Saturation field of competing exchange on the stacked checkerboard lattice, J = (0.4, 1, −1)

Spins 1/2 sit on the infinite stacked checkerboard lattice (identical layers directly above each other). Its 3D cell has two sites (A1, A2), and A2(1,0,0) is A2 shifted by (1,0,0) cells. Each cell's eight bonds form three symmetry classes:
class 1, J₁ = 0.4: A1–A2, A1–A2(1,0,0), A1–A2(0,1,0), A1–A2(1,1,0) (in a layer, making sheets)
class 2, J₂ = 1: A1–A1(0,1,0), A2–A2(1,0,0) (in a layer, making chains)
class 3, J₃ = −1: A1–A1(0,0,1), A2–A2(0,0,1) (between layers, making chains)
H = Σ J Sᵢ·Sⱼ − h Σ Sᶻᵢ counts each bond once, with ħ = 1. Bound h*, the least h at which the fully polarized state is a ground state.

Bounds are rounded outwards (lower ones down, upper ones up), and a tiny safety margin can shift even round values. Gaps come from the printed bounds.

Let p₁, p₂, p₃ average the singlet projector Π = 1/4 − S·S by class, and n average ν = 1/2 − Sᶻ. A cell's energy exceeds the polarized state's by −1.6 p₁ − 2p₂ + 2p₃ + 2hn. Since 0 ≤ Πᵢⱼ ≤ νᵢ + νⱼ, and the antiferromagnetic couplings sum to 3.6 at A1, h* ≤ 3.6.

Give a magnon, or one flipped spin, the amplitudes u = 1, 0 on A1, A2, changing sign with each step along the second axis. A bond's Π is then (Δu)²/2, and by class Σ(Δu)² is 4 × 1² = 4, 4 and 0. So h* ≥ (0.4 × 4 + 4)/(2 × 1) = 14/5 = 2.8.

A search for compact bound states of two, three or four magnons found none that beats one magnon.

Spread the coefficients of −1.6 p₁ − 2p₂ + 2p₃ + 2hn over a cluster to make an operator W, perhaps with added terms whose weights cancel over equivalent places. If W ≥ 0, then summing its symmetry copies shows that no state lies below the polarized one, so h* ≤ h. Here is one of 10 clusters tried with tuned weights, the best trade-off of bound and simplicity in its size range:
I, a class-3 bond with three of its 14 neighbours: A1, A1(0,0,1), A2, A2(1,0,0), A1(0,−1,0)
The table has the best h at which a search by Newton's method certified each, to 0.001, with the number of free weights in brackets.
cluster | sites | equal weights | tuned weights | added pair terms | added three-site terms | gap relative to 2.800 | seconds
I | 5 | 3.501 | 2.801 (5) | 2.801 (9) | 2.801 (16) | 0.036% | 0.5

At h = 2.81, number the sites of I from 1 to 5 and share out these weights evenly:
Π, class 1, total −1.6: −0.8 over 1–3, 1–4; −0.8 over 3–5, 4–5
Π, class 2, total −2: −1.001 over 1–5; −0.999 over 3–4
Π, class 3, total 2: 2 over 1–2
ν, total 5.62: 1.405 over 1; 0.004 over 2; 2.805 over 3, 4; 1.406 over 5
With 1 to 5 flipped spins, W's lowest levels are 0.0035, 0.23, 0.65, 2.8, 5.6. Interval Cholesky factorization proves W ≥ 0.0034 outside the polarized state, where it vanishes, so h* ≤ 2.81. The table's 2.801 comes from a separate certificate at that h, with the weights tuned to seven decimals.

The best upper bound is the table's entry for I with tuned weights, whose certificate isn't printed. So 2.800 ≤ h* ≤ 2.801. The two sides are only 0.001 apart.